The order of the low levels of two electrons on charges 3/2, 1/2, 1/2 and 1/2 (regular tetrahedron, R = 2.5 bohr)

Two electrons move in the continuum around fixed point charges: X(1), X(2), X(3) and X(4) form a regular tetrahedron of edge R, where R = 2.5. In atomic units Ĥ = h₁ + h₂ + 1/r₁₂, with h = −∇²/2 − (3/2)/r_X(1) − (1/2)/r_X(2) − (1/2)/r_X(3) − (1/2)/r_X(4). Energies omit the Coulomb energy among the centres, 3·(1/4)/2.5 + 3·(3/4)/2.5 = 1.2. The point group is C3v, with X(1) at (0, 0, 1.02), X(2) at (1.44, 0, −1.02), X(3) at (−0.72, 1.25, −1.02) and X(4) at (−0.72, −1.25, −1.02). Levels are numbered 1¹A₁, 2¹A₁, … in each sector. How much of their order can be proved?

Bounds are rounded outwards (lower ones down, upper ones up). Gaps come from the printed numbers.

The states of h below −0.23 are counted by the eigenvalues above 1 of its Birman–Schwinger kernel. Expanding that in 1540 Sturmians, with a bound on the rest, shows that eigenvalue number 30 is at most 0.954, so there are only 29: 10×a₁ + 9×e + a₂. Gaussian orbitals |i⟩ approximate those, and 3×a₁ + 3×e more allow for correlation. Bounds on their residuals prove h ≥ Σ eᵢ|i⟩⟨i| − 0.23(1 − P), where P projects on all 38. These are the main ones used below, with their radius about the centre of charge, their mean inverse distance from each kind of centre (which shows where they sit) and their e:

orbital | √⟨r²⟩ | ⟨1/r_X(1)⟩ | ⟨1/r_X(2)⟩ | e
1a₁ | 1.44 | 1.46 | 0.43 | −1.7428
2a₁ | 2.17 | 0.57 | 0.57 | −1.0413
1e | 2.55 | 0.45 | 0.46 | −0.8415
3a₁ | 3.67 | 0.45 | 0.27 | −0.6465
4a₁ | 3.9 | 0.34 | 0.33 | −0.5154

Without repulsion a configuration has its bare energy, the sum of its e. A state with an electron outside P is only known to lie above −1.7428 − 0.23 = −1.9728, a ceiling on every bound from these orbitals. Bazley's projection restores part of the repulsion: by Cauchy–Schwarz, 1/r₁₂ is at least the operator that is (Q r₁₂ Q)⁻¹ on a set Q of configurations and 0 elsewhere, so that replacement lowers every level. Here Q holds all 1444 products, and the true Ĥ in the same space gives upper bounds (39 s). Each gap is relative to the level's distance below the one-electron ion at −1.742.

level | leading configuration (uncertified) | its bare energy | lower | upper | gap
1¹A₁ | (1a₁)² 84% | −1.7428 − 1.7428 = −3.4856 | −2.759 | −2.722 | 3.8%
1³A₁ | 1a₁ 2a₁ 96% | −1.7428 − 1.0413 = −2.7841 | −2.405 | −2.399 | 0.91%
2¹A₁ | 1a₁ 2a₁ 74% | −1.7428 − 1.0413 = −2.7841 | −2.297 | −2.268 | 5.5%
1³E | 1a₁ 1e 93% | −1.7428 − 0.8415 = −2.5843 | −2.218 | −2.212 | 1.3%
1¹E | 1a₁ 1e 85% | −1.7428 − 0.8415 = −2.5843 | −2.186 | −2.176 | 2.3%
2³A₁ | 1a₁ 3a₁ 85% | −1.7428 − 0.6465 = −2.3893 | −2.081 | −2.076 | 1.5%
3¹A₁ | 1a₁ 3a₁ 66% | −1.7428 − 0.6465 = −2.3893 | −2.059 | −2.048 | 3.6%
3³A₁ | 1a₁ 4a₁ 65% | −1.7428 − 0.5154 = −2.2582 | −2.013 | −2.007 | 2.3%
4¹A₁ | 1a₁ 4a₁ 54% | −1.7428 − 0.5154 = −2.2582 | −1.992 | −1.979 | 5.5%

The same calculation puts every other level at −1.978 or above, so exactly 4·1 + 1·2 + 3·3 + 1·6 = 21 states lie lower, counting each level's spin and spatial degeneracy. The proved order is 1¹A₁ < 1³A₁ < 2¹A₁ < 1³E < 1¹E < 2³A₁ < 3¹A₁ < 3³A₁ < 4¹A₁.

Separate Temple–Lehmann bounds with correlated Gaussians narrow 1¹A₁ to [−2.727473, −2.7274512], 1³A₁ to [−2.4003929, −2.4002984], 2¹A₁ to [−2.27418, −2.27406] and 1³E to [−2.213953, −2.213591].

Where one configuration makes up at least half of both a triplet and a singlet of the same symmetry, the best of these enclosures test Hund's rule. The means are those of the pure configuration in each spin:

configuration | levels | ⟨r₁₂⟩ | ⟨1/r₁₂⟩ | singlet − triplet | lower level
1a₁ 2a₁ | 1³A₁, 2¹A₁ | 2.81, 2.46 | 0.408, 0.565 | [0.1261184, 0.1263329] | triplet
1a₁ 1e | 1³E, 1¹E | 2.88, 2.63 | 0.404, 0.485 | [0.027591, 0.037953] | triplet
1a₁ 3a₁ | 2³A₁, 3¹A₁ | 3.37, 3.26 | 0.351, 0.428 | [0.017, 0.033] | triplet
1a₁ 4a₁ | 3³A₁, 4¹A₁ | 4.18, 4.13 | 0.295, 0.335 | [0.015, 0.034] | triplet